Rydberg blockade on a 12-site fragment of the body-centred cubic lattice, at detuning Δ = 1

Among 12 atoms, the blockaded pairs are 1–2, 1–3, 2–4, 2–5, 2–6, 3–5, 3–6, 3–8, 5–10, 7–10, 7–11, 8–10, 8–11, 9–11, 10–12, 11–12. No such pair may be doubly excited. In units of half the Rabi frequency, H = −Σ σˣᵢ − Δk on the allowed configurations, where k counts excited atoms and Δ = 1. Bound the lowest energy E₀.

Bounds, including those on Hψ/ψ, ⟨k⟩ and the cliques' levels, are rounded outwards (lower ones down, upper ones up). Widths come from the printed bounds.

Keeping the blockade only inside the cliques {1}, {2,4}, {3,6}, {5}, {7}, {8}, {9,11}, {10,12} enlarges the space, which can only lower the energy. Each clique is then a superatom whose drive grows as √size, with lowest level −(1 + √(1 + 4×2))/2 = −2 and −(1 + √(1 + 4×1))/2 > −1.619, so E₀ ≥ −4×2 − 4×1.619 = −14.476.

Off-diagonal elements are ≤ 0, so E₀ ≥ min Hψ/ψ for any ψ > 0 (Barta). The N(k) configurations with k excitations leave at most F(k) atoms free to be excited. Take ψ = 1.21ᵏ. Then Hψ/ψ (last column) is lowest for an excited set that leaves the most free:
k | N | such a set | its free atoms | F | −k/1.21 − k − 1.21F ≥
0 | 1 | {} | {1…12} | 12 | −14.52
1 | 12 | {4} | {1,3,5…12} | 10 | −13.93
2 | 50 | {1,4} | {5…12} | 8 | −13.34
3 | 94 | {1,4,6} | {5,7…12} | 7 | −13.95
4 | 96 | {1,4,5,6} | {7,8,9,11,12} | 5 | −13.36
5 | 62 | {1,4,5,6,7} | {8,9,12} | 3 | −12.77
6 | 28 | {1,4…8} | {9,12} | 2 | −13.38
7 | 8 | {1,4…9} | {12} | 1 | −14
8 | 1 | {1,4…9,12} | {} | 0 | −14.62
So this ψ gives E₀ ≥ −14.62. From above, ψ = 1.9ᵏ weights the rows by N×3.61ᵏ ≈ 1, 43.3, 652, 4422, 16,304, 38,013, 61,973, 63,921, 28,844. The unrounded weights give ⟨k⟩ ≥ 6.1629, so E₀ ≤ −(1 + 2/1.9)⟨k⟩ ≤ −12.65.

Now let ψ be any function of k. Barta gives E₀ ≥ −13.36 if every ratio r(k) = ψ(k+1)/ψ(k) has F(k)r(k) ≤ 13.36 − k − k/r(k−1). Rounding each down:
  r(0) = 13.36/12 → 1.113
  r(1) = (13.36 − 1 − 1/1.113)/10 → 1.146
  r(2) = (13.36 − 2 − 2/1.146)/8 → 1.201
  r(3) = (13.36 − 3 − 3/1.201)/7 → 1.123
  r(4) = (13.36 − 4 − 4/1.123)/5 → 1.159
  r(5) = (13.36 − 5 − 5/1.159)/3 → 1.348
  r(6) = (13.36 − 6 − 6/1.348)/2 → 1.454
  r(7) = (13.36 − 7 − 7/1.454)/1 → 1.545
and finally 13.36 − 8 − 8/1.545 ≈ 0.18 ≥ 0. This is a tridiagonal eigenproblem with squared off-diagonals (k+1)F(k) = 12, 20, 24, 28, 25, 18, 14, 8. Rayleigh's upper bound replaces F(k) by its mean (k+1)N(k+1)/N(k), giving 12, 2²×50/12 ≈ 16.7, 3²×94/50 ≈ 16.9, 4²×96/94 ≈ 16.3, 5²×62/96 ≈ 16.1, 6²×28/62 ≈ 16.3, 7²×8/28 ≈ 14.0, 8²×1/8 ≈ 8.00.

Or each excited atom brings its own factor:
atoms | neighbours | factor | true occupation ≈
4, 9 | 4: {2} | 1.47 | 0.72
1, 6, 7, 12 | 1: {2,3} | 1.47 | 0.72
5, 8 | 5: {2,3,10} | 1.47 | 0.72
2, 11 | 2: {1,4,5,6} | 0.42 | 0.0002
3, 10 | 3: {1,5,6,8} | 0.42 | 0.0002
Of the 352 configurations, none is worse than the first of these three:
  {2,3,10,11} excited, none free: −4 − 4/0.42 ≥ −13.524
  {1,4…9,12} excited, none free: −8 − 8/1.47 ≥ −13.443
  none excited, all free: −8×1.47 − 4×0.42 ≥ −13.440
So E₀ ≥ −13.524, against −14.62 with one factor.

Barta's and Rayleigh's bounds, each optimized separately, with parameters counted after symmetry and widths relative to the 4.9488 that driving provably gains below −8:
  ψ(k), from the two tridiagonal eigenvalues (8 parameters): [−13.3508, −12.6652], 14%
  a factor per excited atom (5 parameters): [−13.4459, −12.9486], 10%
  × a function of k (12 parameters): [−13.0510, −12.9487], 2.1%
  × a factor per free atom (16 parameters, 0.1 s): [−12.9597, −12.9488], 0.22%
  × second-neighbour pair factors (24 parameters): [−12.9531, −12.9488], 0.087%
  eigenvector (all 352 configurations): [−12.9489, −12.9488]

Eigenvectors also give E₀ ≥ −11.5537 at Δ = 0.75 and −14.4362 at 1.25. By concavity in Δ, the ground state's ⟨k⟩ lies between 4(12.9488 − 11.5537) = 5.5804 and 4(14.4362 − 12.9488) = 5.9496.